Moment hierarchy for the spin-1/2 Heisenberg model on a 1/4-depleted square lattice, J = (1, 0.4, −0.2, 0.8)

Spins 1/2 sit on an infinite square lattice with 1/4 of its sites removed. Its 2D cell has six sites (A, B1, B2, C, D1, D2), and C(1,0) is C shifted by (1,0) cells. Each cell's eight bonds form four symmetry classes:
class 1, J₁ = 1: A–C, A–C(1,0) (making chains)
class 2, J₂ = 0.4: B1–B2, B1–B2(−1,0) (making chains)
class 3, J₃ = −0.2: B1–D1, B2–D2(0,−1) (making dimers)
class 4, J₄ = 0.8: A–D1, A–D2 (making three-site paths)
H = Σ J Sᵢ·Sⱼ counts each bond once, with ħ = 1. Bound the ground-state energy per site, e.

Bounds and proved ranges are rounded outwards (lower ends down, upper ends up), and a tiny safety margin can shift even round values. Gaps and percentages come from the printed numbers.

Let c₁, c₂, c₃, c₄ be the means of ⟨S·S⟩ over each class. Then e = (1/3)c₁ + (2/15)c₂ − (1/15)c₃ + (4/15)c₄. Squares give a first bound. Their four-spin terms cancel by S×S = iS, and an unbonded pair is given its extreme S·S.
Let S be A's spin, and L₁ the sum over C, C(1,0) and L₄ the sum over D1, D2. For U = −2.66 S − 0.5 L₁ − 0.38 L₄ + iS×(L₁ + 0.76 L₄) and V = 1.33 + S·(L₁ + 0.76 L₄),
  0 ≤ U†·U + V² = 7.0756 + 8.64 S·L₁ + 6.9312 S·L₄ + L₁² + 1.52 L₁·L₄ + 0.5776 L₄².
On average S·L₁ = 2c₁, S·L₄ = 2c₄, L₁² ≤ 2, L₁·L₄ ≤ 1 and L₄² ≤ 2, so 17.28 c₁ + 13.8624 c₄ ≥ −11.7508.
Let S be B1's spin, and L₂ the sum over B2, B2(−1,0) and L₃ the spin of D1. For U = −2.15 S − 0.5 L₂ + 0.14 L₃ + iS×(L₂ − 0.29 L₃) and V = 1.07 + S·(L₂ − 0.29 L₃),
  0 ≤ U†·U + V² = 4.611775 + 6.59 S·L₂ − 2.6349 S·L₃ + L₂² − 0.575 L₂·L₃ + 0.082675 L₃².
On average S·L₂ = 2c₂, S·L₃ = c₃, L₂² ≤ 2, L₂·L₃ ≥ −1.5 and L₃² = 0.75, so 13.18 c₂ − 2.6349 c₃ ≥ −241161/32000.
Multiplying by 0.01924 and 0.01012 and adding gives e ≥ −0.30236 + R, with the remainder R = 0.00087 c₁ − 0.00005 c₂ − 0.04001 c₃ − 0.00005 c₄ (rounded away from zero). Since c₁ ≥ −3/4, c₂ ≤ 1/4, c₃ ≤ 1/4 and c₄ ≤ 1/4, R ≥ −0.01068. So e ≥ −0.3131.

Any state bounds e from above. These repeat a unit along the given cell vectors, perhaps with commuting or disjoint gates on top, so that interval arithmetic can evaluate them on the infinite lattice.
optimized unit | repeated by | e ≤
twelve unentangled spins | (1,2) (1,0) | −0.2 + 10⁻⁶
twelve spins with 16 commuting gates exp(−iθSᶻSᶻ), one a bond, in local axes | (1,2) (1,0) | −0.2792
two 12-site clusters | (2,0) (1,2) | −0.2737
one 16-site and one 8-site cluster joined by four 4-site gates | (2,0) (0,2) | −0.2859

The matrix ⟨P†Q⟩ over any list of operators is positive semidefinite in every state. A ground state averaged over symmetries keeps its energy, so entries can be equated under translations and 4 point operations, and many vanish or coincide by spin symmetries and time reversal. Optimizing over the remaining entries, or moments, is a semidefinite program, whose dual certificate is verified in interval arithmetic. Lists are centred on A, B1, C and D1, with 1 included, and reach is the sum of an operator's sites' distances from the centre, in bonds. For example, with A, C, D1 as sites 0 to 2, the matrix's real part, summed over components, includes
P \ Q | S₀ | S₁ | S₂ | iS₀×S₁ | iS₀×S₂
S₀ | 3/4 | c₁ | c₄ | −c₁ | −c₄
S₁ | c₁ | 3/4 | ⟨S₁·S₂⟩ | c₁ | 0
S₂ | c₄ | ⟨S₁·S₂⟩ | 3/4 | 0 | c₄
iS₀×S₁ | −c₁ | c₁ | 0 | 3/8 − (1/2)c₁ | (1/2)⟨S₁·S₂⟩
iS₀×S₂ | −c₄ | 0 | c₄ | (1/2)⟨S₁·S₂⟩ | 3/8 − (1/2)c₄

rung | operators added (how many at each centre) | moments | e ≥ | relative gap to −0.2859 | uncertified c₁, c₂, c₃, c₄ | seconds
1 | Sᵢ to reach 1 (5+4+3+3) | 11 | −0.6001 | 110% | −0.75, −0.75, 0.75, −0.75 | <0.1
2 | Sᵢ to reach 5 (43+44+39+42) | 158 | −0.6001 | 110% | −0.75, −0.75, 0.75, −0.75 | <0.1
3 | Sᵢ·Sⱼ on bonds to reach 5 (18+17+14+14) | 222 | −0.3940 | 38% | −0.52, −0.58, 0.25, −0.48 | 0.1
4 | Sᵢ×Sⱼ on bonds to reach 7 (32+32+28+28) | 472 | −0.3084 | 7.9% | −0.40, −0.45, 0.20, −0.39 | 0.3
5 | rank-2 SᵢSⱼ on bonds to reach 5 (18+17+14+14) | 472 | −0.3084 | 7.9% | −0.40, −0.45, 0.20, −0.39 | 0.4
6 | products of spins two steps apart to reach 2 (30+24+21+18) | 858 | −0.2945 | 3.0% | −0.38, −0.44, 0.19, −0.35 | 0.8
7 | three-spin products to reach 3 (40+32+28+24) | 1346 | −0.2909 | 1.7% | −0.37, −0.44, 0.19, −0.36 | 2
8 | Sᵢ to reach 7 (81+80+79+80); Sᵢ×Sⱼ on bonds to reach 11 (72+70+60+66); products of spins two steps apart to reach 6 (138+126+105+105); three-spin products to reach 5 (40+40+52+40) | 4404 | −0.2902 | 1.5% | −0.37, −0.44, 0.19, −0.36 | 34
Rank 2 is the symmetric traceless part of the tensor product, and pairs two steps apart get all three products. Three-spin products live on connected triples, as Sᵢ(Sⱼ·Sₖ) and Sᵢ·(Sⱼ×Sₖ). The levels of a four-arm star require 2c₁ + 2c₄ ≥ −1.5, but rungs 1, 2, 3, 4 and 5 have −3.00, −3.00, −2.00, −1.58 and −1.58. Rung 6 has −1.46.

Starting from rung 7's −0.2909, each group of operators is either dropped or extended by one shell, and the extensions' gains were used to choose rung 8:
operators | e ≥ if dropped | next reach (how many) | moments | e ≥ if extended
Sᵢ | −0.2929 | 6 (63+61+55+58) | 1640 | −0.2909
Sᵢ·Sⱼ on bonds | −0.2909 | 7 (32+32+28+28) | 1471 | −0.2909
Sᵢ×Sⱼ on bonds | −0.2945 | 9 (46+48+44+46) | 1654 | −0.2907
rank-2 SᵢSⱼ on bonds | −0.2909 | 7 (32+32+28+28) | 1471 | −0.2909
products of spins two steps apart | −0.2917 | 4 (60+57+57+51) | 1841 | −0.2906
three-spin products | −0.2945 | 5 (40+40+52+40) | 1672 | −0.2908
Adding Sᵢ·Sⱼ on bonds gained 0.2061 at first, but none of that is lost by dropping them now.

Rung 8 raises the −0.3131 worked out above to −0.2902, with a separate certificate that isn't printed. So −0.2902 ≤ e ≤ −0.2859, which is 0.0859 to 0.0902 below the unentangled state's −0.2. Quantum Monte Carlo on 864 sites at temperature 1/40 gives an uncertified −0.2867 ± 0.0001, 81% of the way from the lower bound to the upper. Minimizing and maximizing a mean under rung 7 and e ≤ −0.2859 bounds it too.
symmetry-averaged mean | rung 8, uncertified | best trial state | proved range
c₁ | −0.369 | −0.359 | −0.417 to −0.306
c₂ | −0.436 | −0.424 | −0.453 to −0.380
c₃ | 0.185 | 0.167 | not run
c₄ | −0.362 | −0.369 | −0.425 to −0.283
S·S on A–B1 (2 steps) | −0.123 | not run | −0.226 to 0.006
S·S on A–A(1,0) (2 steps) | 0.161 | not run | 0.070 to 0.221
S·S on A–B2 (3 steps) | 0.130 | not run | −0.031 to 0.223
S·S on A–D1(1,0) (3 steps) | −0.174 | not run | not run
S·S on A–B1(1,0) (4 steps) | −0.122 | not run | not run

At other values of J₄, rung 7 and a state with commuting gates, its repeating unit and angles chosen afresh for each row, give these bounds, beside the rung's uncertified means:
J₄ | e ≥ | e ≤ | relative gap | c₁ | c₂ | c₃ | c₄ | S·S on A–B1
0.2 | −0.2327 | −0.2158 | 7.8% | −0.44 | −0.44 | 0.21 | −0.20 | −0.10
0.4 | −0.2483 | −0.2339 | 6.2% | −0.42 | −0.44 | 0.20 | −0.27 | −0.12
0.6 | −0.2680 | −0.2553 | 5.0% | −0.40 | −0.44 | 0.19 | −0.32 | −0.13
1 | −0.3161 | −0.3048 | 3.7% | −0.34 | −0.44 | 0.18 | −0.39 | −0.13
1.2 | −0.3429 | −0.3318 | 3.3% | −0.32 | −0.44 | 0.18 | −0.41 | −0.13
1.6 | −0.4000 | −0.3885 | 3.0% | −0.28 | −0.44 | 0.17 | −0.44 | −0.12